The ground-state spin of Cu₉Ni₆ as a tube of 5 stacked triangles

Sites 1, 2, 3, 7, 8, 9, 13, 14, 15 are Cu²⁺ (s = 1/2); sites 4, 5, 6, 10, 11, 12 are Ni²⁺ (s = 1). H = Σ J Sᵢ·Sⱼ over 27 bonds (model values, cm⁻¹):
J = 100 on 1–2, 1–3, 2–3, 7–8, 7–9, 8–9, 13–14, 13–15, 14–15
J = 60 on 4–7, 5–8, 6–9, 7–10, 8–11, 9–12
J = 40 on 1–4, 2–5, 3–6, 10–13, 11–14, 12–15
J = 4 on 4–5, 4–6, 5–6, 10–11, 10–12, 11–12
Without diagonalizing, which total spin from 1/2 to 21/2 has the least energy E(S)? M is the total Sᶻ.

Bounds are rounded outwards (lower ones down, upper ones up) unless marked “about”. Differences and the percentage come from the printed bounds.

Lieb–Mattis fails on the loop 1–2–3–1, with its 3 antiferromagnetic bonds. A best collinear state turns 2, 4, 6, 8, 10, 12, 14 down and frustrates 1–3, 4–6, 7–9, 10–12, 13–15, for an energy −549 + 2×83 = −383 and |M| = 1/2. A matrix-product state certifies E(1/2) ≤ −624.4. Any sector with a lower bound above that is out.

Split H − 144M into solvable pieces, whose minima add up to a lower bound. S(A) sums the spins on the sites A, and a ⊗ b → c gives the sizes of two spins and of their sum. M′ is a piece's own M:
  40 S₁·S₄ − 60M′ is least at 1/2 ⊗ 1 → 1/2: 40×(−1) − 60×(1/2) = −70; likewise S₂·S₅, S₃·S₆, S₁₀·S₁₃, S₁₁·S₁₄ and S₁₂·S₁₅
  48 S₄·S₇ − 72M′ is least at 1 ⊗ 1/2 → 1/2: 48×(−1) − 72×(1/2) = −84; likewise S₅·S₈, S₆·S₉, S₇·S₁₀, S₈·S₁₁ and S₉·S₁₂
  12 S₇·S(4,8,9,10) is least at 1/2 ⊗ 3 → 5/2: 12×(−2) = −24; likewise S₈·S(5,7,9,11) and S₉·S(6,7,8,12)
  50 S(1,2,3)² − 84M′ is least at spin 1/2: 50×0.75 − 84×(1/2) = −4.5; likewise S(13,14,15)²
  2 S(4,5,6)² − 12M′ is least at spin 2: 2×6 − 12×2 = −12; likewise S(10,11,12)²
  38 S(7,8,9)² is least at spin 1/2: 38×0.75 = 28.5
Bonds in several pieces get their full J: 48 + 12 = 60 on 4–7; 76 + 2×12 = 100 on 7–8 (and bonds equivalent by symmetry). The pieces' fields total 84 + 60 = 144 on 1, 2, 3, 13, 14, 15; 72 + 60 + 12 = 144 on 4, 5, 6, 10, 11, 12; 2×72 = 144 on 7, 8, 9. Subtract the squares' s(s+1) terms, 334.5. The sum is −6×70 − 6×84 − 3×24 − 2×4.5 − 2×12 + 28.5 − 334.5 = −1335, so at M = S, E(S) ≥ −1335 + 144S. That reaches −624.4 at S ≈ 4.93, and excludes S ≥ 11/2.

A moment bound minimizes ⟨H⟩ requiring only ⟨O†O⟩ ≥ 0 for spin polynomials O of a given degree (at degree 3, scalars and vectors on connected sites), and that S² acts as S(S+1) in the moments used. Optimality adds two facts about a sector's lowest state: ⟨[H, Sᵢ·Sⱼ×Sₖ]⟩ = 0, and ⟨[O, [H, O]]⟩ ≥ 0 for O = Σ c Sᵢ·Sⱼ. Certified bounds on E(S) (costs are for S = 1/2), with a dash where one wasn't run:
S | multiplets | degree 1 (15 moments, <0.1 s) ≥ | degree 2 (455, 0.5 s) ≥ | + optimality (455, 1 s) ≥ | + degree 3 (1976, 7 s) ≥ | trial ≤
1/2 | 8025 | −1092.08 | −638.01 | −635.52 | −627.90 | −624.40
3/2 | 12,954 | −1074.80 | −627.38 | −624.41 | −616.03 | −611.21
5/2 | 13,536 | −1045.39 | −607.50 | – | – | –
7/2 | 10,776 | −1002.88 | −574.17 | – | – | –
9/2 | 6819 | −945.78 | −520.59 | – | – | –
The spins not listed are already excluded.

Degree 1 removes none; degree 2 removes S = 5/2, 7/2 and 9/2; optimality removes none; degree 3 removes S = 3/2. E(1/2) is enclosed to 3.5 cm⁻¹ (0.56% of 624.4). So the ground state has S = 1/2, as the collinear state suggests. The lowest level of another spin lies between −616.03 + 624.4 = 8.37 and −611.21 + 627.9 = 16.69 cm⁻¹ higher. In H − hM, no higher spin crosses before h = 8.37 cm⁻¹, about 9.0 T at g = 2 (0.9337 cm⁻¹ per tesla).

Uncertified, symmetrized ⟨Sᵢ·Sⱼ⟩ at S = 1/2 in the last relaxation (trial state in brackets), for one bond of each symmetry class: −0.21 (−0.21) on 1–2, −0.80 (−0.79) on 1–4, −0.59 (−0.57) on 4–5, −0.68 (−0.68) on 4–7, −0.16 (−0.16) on 7–8.